What does it cost to align the spins of Th²¹⁺?

The thorium ion Th²¹⁺ has 69 electrons and a fixed nucleus, with H = Σᵢ(−½∇ᵢ² − 90/rᵢ) + W (continuum, nonrelativistic, atomic units), where W sums 1/rᵢⱼ over 2346 pairs. Bound the lowest energy E(S) at total spin S = 1/2, 11/2, 21/2, 31/2, 41/2, 53/2, 59/2, 67/2 and 69/2, and compare it with the ground state's, E₀.

Bounds, including those on the percentage cost of full polarization, are rounded outwards (lower ones down, upper ones up). Gaps and percentages come from the printed numbers.

The Hartree–Fock determinant [Xe] 4f¹⁴ 5d ²D gives E₀ ≤ −24203. A multiplet of spin S or more has a component with 69/2 + S electrons up and 69/2 − S down, which fill levels separately. Without W, shell n holds n² of each at −4050/n²:

S | up, by shell | down, by shell | Σ 1/(2n²) | E(S) ≥
1/2 | 1 + 4 + 9 + 16 + 5 | 1 + 4 + 9 + 16 + 4 | 209/50 | −33858
11/2 | 1 + 4 + 9 + 16 + 10 | 1 + 4 + 9 + 15 | 667/160 | −33767
21/2 | 1 + 4 + 9 + 16 + 15 | 1 + 4 + 9 + 10 | 329/80 | −33312
31/2 | 1 + 4 + 9 + 16 + 20 | 1 + 4 + 9 + 5 | 649/160 | −32856
41/2 | 1 + 4 + 9 + 16 + 25 | 1 + 4 + 9 | 4 | −32400
53/2 | 1 + 4 + 9 + 16 + 25 + 6 | 1 + 4 + 3 | 15/4 | −30375
59/2 | 1 + 4 + 9 + 16 + 25 + 9 | 1 + 4 | 29/8 | −29363
67/2 | 1 + 4 + 9 + 16 + 25 + 13 | 1 | 229/72 | −25763
69/2 | 1 + 4 + 9 + 16 + 25 + 14 | 0 | 97/36 | −21825

This already excludes S = 69/2 for the ground state. Smearing the 69 electrons to Gaussians of width s lowers their repulsion, and their difference from a screening charge (charges q shaped like exp(−r²/a²)) has a positive Coulomb energy. Dropping that square gives Onsager's inequality W ≥ Σᵢu(rᵢ) − D, with u(r) = maxₛ[Σq erf(r/√(a² + s²))/r − 1/(√(2π)s)] and D = ΣΣqq′/√(π(a² + a′²)). That leaves independent electrons, whose lowest levels we add up. In −½∇² − 90/r + u with no condition on the spin, (q, a) = (3.3, 0.022), (13.1, 0.078), (29.9, 0.23), (22.3, 0.5) gives D ≤ 8110.62 and, per electron, the lower bounds 1s² −3574.56, 2s² −636.99, 2p⁶ −618.22, 3s² −174.46, 3p⁶ −164.95, 3d¹⁰ −146.72, 4s² −57.28, 4p⁶ −52.82, 4d¹⁰ −44.38, 4f¹⁴ −32.70, 5s² −24.84, 5p⁶ −22.97, 5d −19.58, so E₀ ≥ −16478.40 − 8110.62 ≥ −24590.

Refitting the screening for each S, and taking a determinant of that spin, brackets each excitation energy:

S | determinant | E(S) ≤ | E(S) ≥ | E(S) − E₀
1/2 | [Xe] 4f¹⁴ 5d | −24203 | −24590 | 0 to 387
11/2 | [Kr] 4d¹⁰ 4f¹³ 5s 5p³ 5d⁵ 5f | −24174 | −24556 | 0 to 416
21/2 | [Kr] 4d¹⁰ 4f⁸ 5s 5p³ 5d⁵ 5f⁶ | −24086 | −24458 | 0 to 504
31/2 | [Kr] 4d⁶ 4f⁷ 5s 5p³ 5d⁵ 5f⁷ 6s 6p³ | −23927 | −24285 | 0 to 663
41/2 | [Ar] 3d¹⁰ 4s 4p³ 4d⁵ 4f⁷ 5s 5p³ 5d⁵ 5f⁷ 5g⁵ 6s 6p³ | −23699 | −24040 | 163 to 891
53/2 | [Ne] 3s² 3p⁵ 3d⁵ 4s 4p³ 4d⁵ 4f⁷ 5s 5p³ 5d⁵ 5f⁷ 5g⁹ 6s 6p³ 6d² | −22756 | −23057 | 1146 to 1834
59/2 | [Ne] 3s 3p³ 3d⁵ 4s 4p³ 4d⁵ 4f⁷ 5s 5p³ 5d⁵ 5f⁷ 5g⁹ 6s 6p³ 6d⁵ | −22198 | −22476 | 1727 to 2392
67/2 | 1s² 2s 2p³ 3s 3p³ 3d⁵ 4s 4p³ 4d⁵ 4f⁷ 5s 5p³ 5d⁵ 5f⁷ 5g⁹ 6s 6p³ 6d⁵ 6f⁴ | −19493 | −19709 | 4494 to 5097
69/2 | 1s 2s 2p³ 3s 3p³ 3d⁵ 4s 4p³ 4d⁵ 4f⁷ 5s 5p³ 5d⁵ 5f⁷ 5g⁹ 6s 6p³ 6d⁵ 6f⁵ | −15818 | −15999 | 8204 to 8772

Here are the certificates for four of these rows. For S = 31/2, (q, a) = (3.3, 0.022), (12.5, 0.077), (26, 0.21), (26.7, 0.62) and D ≤ 7388.94 (the unrounded sum of self-energies near 197, 810, 1284, 459 and cross terms near 581, 459, 160, 1640, 603, 1197). For S = 41/2, (q, a) = (2.6, 0.02), (10.1, 0.065), (24.2, 0.18), (31.3, 0.59) and D ≤ 7132.33 (the unrounded sum of self-energies near 135, 626, 1298, 662 and cross terms near 436, 392, 156, 1441, 601, 1386). For S = 59/2, (q, a) = (2.7, 0.02), (10.1, 0.067), (20.4, 0.22), (35.1, 0.62) and D ≤ 6074.57 (the unrounded sum of self-energies near 145, 607, 755, 793 and cross terms near 440, 281, 172, 1011, 641, 1228). For S = 69/2, (q, a) = (2.9, 0.033), (11.2, 0.11), (27.4, 0.32), (27.2, 0.76) and D ≤ 5086.58 (the unrounded sum of self-energies near 102, 455, 936, 388 and cross terms near 319, 279, 117, 1023, 448, 1020). Lower bounds on the filled levels:

subshell | S = 31/2 | S = 41/2 | S = 59/2 | S = 69/2
1s | 1↑ 1↓ −3589.62 | 1↑ 1↓ −3597.77 | 1↑ 1↓ −3640.80 | 1↑ −3742.31
2s | 1↑ 1↓ −651.85 | 1↑ 1↓ −658.53 | 1↑ 1↓ −696.61 | 1↑ −748.20
2p | 3↑ 3↓ −633.15 | 3↑ 3↓ −639.99 | 3↑ 3↓ −679.53 | 3↑ −738.69
3s | 1↑ 1↓ −188.20 | 1↑ 1↓ −193.47 | 1↑ −217.71 | 1↑ −239.41
3p | 3↑ 3↓ −178.81 | 3↑ 3↓ −184.24 | 3↑ −209.71 | 3↑ −233.63
3d | 5↑ 5↓ −160.87 | 5↑ 5↓ −166.63 | 5↑ −195.19 | 5↑ −222.21
4s | 1↑ 1↓ −67.06 | 1↑ −70.23 | 1↑ −80.87 | 1↑ −89.80
4p | 3↑ 3↓ −62.66 | 3↑ −65.88 | 3↑ −76.89 | 3↑ −86.49
4d | 5↑ 1↓ −54.41 | 5↑ −57.74 | 5↑ −69.65 | 5↑ −80.01
4f | 7↑ −43.34 | 7↑ −46.94 | 7↑ −60.42 | 7↑ −70.75
5s | 1↑ −28.89 | 1↑ −30.06 | 1↑ −34.03 | 1↑ −37.75
5p | 3↑ −26.90 | 3↑ −28.06 | 3↑ −32.05 | 3↑ −35.93
5d | 5↑ −23.27 | 5↑ −24.40 | 5↑ −28.46 | 5↑ −32.41
5f | 7↑ −18.67 | 7↑ −19.75 | 7↑ −23.81 | 7↑ −27.41
5g | empty | 5↑ −15.06 | 9↑ −18.24 | 9↑ −21.12
6s | 1↑ −15.47 | 1↑ −15.99 | 1↑ −17.32 | 1↑ −18.70
6p | 3↑ −14.55 | 3↑ −15.07 | 3↑ −16.38 | 3↑ −17.77
6d | empty | empty | 5↑ −14.69 | 5↑ −16.02
6f | empty | empty | empty | 5↑ −13.63

So E(31/2) ≥ −16895.47 − 7388.94 ≥ −24285, E(41/2) ≥ −16907.36 − 7132.33 ≥ −24040, E(59/2) ≥ −16400.74 − 6074.57 ≥ −22476 and E(69/2) ≥ −10912.30 − 5086.58 ≥ −15999. As −24040 > −24203, every ground state of Th²¹⁺ has S ≤ 39/2. S = 31/2 is not excluded: its determinant is 276 above the best one, but its gap is 358. Between neighbouring rows the bounds prove E(41/2) < E(53/2), E(53/2) < E(59/2), E(59/2) < E(67/2) and E(67/2) < E(69/2).

Each gap, split by evaluating the steps in the determinant, against its exchange energy X (uncertified):

S | gap | smearing loss | dropped square | the rest | X | gap/X
1/2 | 387 | 168 | 215 | 4 | 399 | 0.97
11/2 | 382 | 166 | 213 | 3 | 399 | 0.96
21/2 | 372 | 161 | 207 | 4 | 393 | 0.95
31/2 | 358 | 154 | 200 | 4 | 387 | 0.93
41/2 | 341 | 146 | 192 | 3 | 387 | 0.88
53/2 | 301 | 127 | 172 | 2 | 369 | 0.82
59/2 | 278 | 115 | 160 | 3 | 365 | 0.76
67/2 | 216 | 87 | 127 | 2 | 338 | 0.64
69/2 | 181 | 67 | 112 | 2 | 315 | 0.57

From S = 1/2 to 69/2 the antiparallel pairs, which no Fermi hole keeps apart, go from 1190 to 0, and the smearing loss from 42% to 21% of X. Full polarization costs between 33.8% and 35.7% of the total binding energy.